A waveguide of width 5 with two bulges

x | 0 | 6 | 8 | 14 | 17 | 21 | 23 | 27 | 33 | 36 | 39
ceiling | 5 | 4 | 8 | 6 | 4 | 3 | 1 | 3 | 2 | 2 | 1
floor | 0 | −1 | 0 | 0 | 0 | −1 | −2 | −3 | −2 | −3 | −4

Two hard walls run straight between these heights, and level beyond them. Bound the eigenvalues λₙ of −∇² below the continuum.

Bounds are rounded outwards (lower ones down, upper ones up), and all levels with the potential V are rounded down. Gaps and percentages come from the printed numbers.

The continuum's edge is π²/25 = 0.3947842. A cross-section of width w costs at least V = π²/w², so the lowest level of −f″ + Vf is a lower bound. Trial states f(x) times the local transverse ground state instead see W = V + (π²(a² + ab + b²)/3 + (a − b)²/4)/w², where a and b are the floor's and ceiling's slopes. So every level of −f″ + Wf is an upper bound (Born–Huang).

x | w | a, b | Ww²
0 to 6 | 5 | −1/6, −1/6 | 37π²/36 = 10.14
6 to 8 | 5 to 8 | 1/2, 2 | 11π²/4 + 9/16 = 27.70
8 to 14 | 8 to 6 | 0, −1/3 | 28π²/27 + 1/36 = 10.26
14 to 17 | 6 to 4 | 0, −2/3 | 31π²/27 + 1/9 = 11.44
17 to 21 | 4 | −1/4, −1/4 | 17π²/16 = 10.49
21 to 23 | 4 to 3 | −1/2, −1 | 19π²/12 + 1/16 = 15.69
23 to 27 | 3 to 6 | −1/4, 1/2 | 17π²/16 + 9/64 = 10.63
27 to 33 | 6 to 4 | 1/6, −1/6 | 109π²/108 + 1/36 = 9.989
33 to 36 | 4 to 5 | −1/3, 0 | 28π²/27 + 1/36 = 10.26
36 to 39 | 5 | −1/3, −1/3 | 10π²/9 = 10.97

At the energy edge − κ², the solution that decays on the left starts with f′/f = κ. By Sturm, a level lies lower exactly if f has a node or ends with f′/f < −κ. In unit steps, integrate with each step's least V at κ = 0.39, and with its largest W at κ = 0.25. The integration carries unrounded values.

to x | w there | least V | f′/f | largest W | f′/f
1 | 5 | 0.395 | 0.390 | 0.406 | 0.259
2 | 5 | 0.395 | 0.390 | 0.406 | 0.264
3 | 5 | 0.395 | 0.390 | 0.406 | 0.267
4 | 5 | 0.395 | 0.390 | 0.406 | 0.269
5 | 5 | 0.395 | 0.390 | 0.406 | 0.270
6 | 5 | 0.395 | 0.390 | 0.406 | 0.270
7 | 13/2 | 0.234 | 0.274 | 1.108 | 0.734
8 | 8 | 0.154 | 0.142 | 0.656 | 0.617
9 | 23/3 | 0.154 | 0.045 | 0.175 | 0.273
10 | 22/3 | 0.168 | −0.031 | 0.191 | 0.097
11 | 7 | 0.184 | −0.094 | 0.209 | −0.029
12 | 20/3 | 0.201 | −0.150 | 0.231 | −0.138
13 | 19/3 | 0.222 | −0.201 | 0.256 | −0.252
14 | 6 | 0.246 | −0.248 | 0.285 | −0.403
15 | 16/3 | 0.274 | −0.287 | 0.402 | −0.551
16 | 14/3 | 0.347 | −0.257 | 0.525 | −0.767
17 | 4 | 0.453 | −0.079 | 0.715 | −1.344
18 | 4 | 0.617 | 0.274 | 0.655 | node
19 | 4 | 0.617 | 0.488 | 0.655 | –
20 | 4 | 0.617 | 0.573 | 0.655 | –
21 | 4 | 0.617 | 0.600 | 0.655 | –
22 | 7/2 | 0.617 | 0.608 | 1.281 | –
23 | 3 | 0.806 | 0.716 | 1.743 | –
24 | 15/4 | 0.702 | 0.687 | 1.181 | –
25 | 9/2 | 0.487 | 0.559 | 0.756 | –
26 | 21/4 | 0.358 | 0.435 | 0.525 | –
27 | 6 | 0.274 | 0.326 | 0.386 | –
28 | 17/3 | 0.274 | 0.270 | 0.311 | –
29 | 16/3 | 0.307 | 0.264 | 0.351 | –
30 | 5 | 0.347 | 0.290 | 0.400 | –
31 | 14/3 | 0.395 | 0.341 | 0.459 | –
32 | 13/3 | 0.453 | 0.408 | 0.532 | –
33 | 4 | 0.526 | 0.486 | 0.624 | –
34 | 13/3 | 0.526 | 0.515 | 0.641 | –
35 | 14/3 | 0.453 | 0.481 | 0.547 | –
36 | 5 | 0.395 | 0.429 | 0.471 | –
37 | 5 | 0.395 | 0.407 | 0.439 | –
38 | 5 | 0.395 | 0.398 | 0.439 | –
39 | 5 | 0.395 | 0.394 | 0.439 | –

The first ends above −0.39 with no node, so no level is below 0.2426. The second has a node, so λ₁ ≤ 0.3323. These and finer steps give these levels, where with V only the first is a bound:

step | levels with V | with W
1 | 0.2456, 0.39372 | 0.3310
1/4 | 0.2568 | 0.3142
1/32 | 0.2604 | 0.3098

Cutting off a lead 1.5 widths down with a Robin wall of coefficient κ leaves a tail that costs at least its threshold minus κ². So λₙ is at least the smaller of that and the cut region's n-th level, which finite elements bound by Lehmann–Goerisch. The same functions, with tails that decay at the rate κ, give upper bounds. Binding is the edge minus the upper bound.

n | κ | lower | upper | binding/edge | gap/binding
1 | 0.3168 | 0.294385 | 0.294387 | 25.4% | 0.0020%

Neumann cuts at x = 0 and 39 leave level 2 at or above 0.4292, so exactly one level lies below the edge. Of the binding energy of λ₁, in steps of 1/32, V gives 134%, and W gives 85%.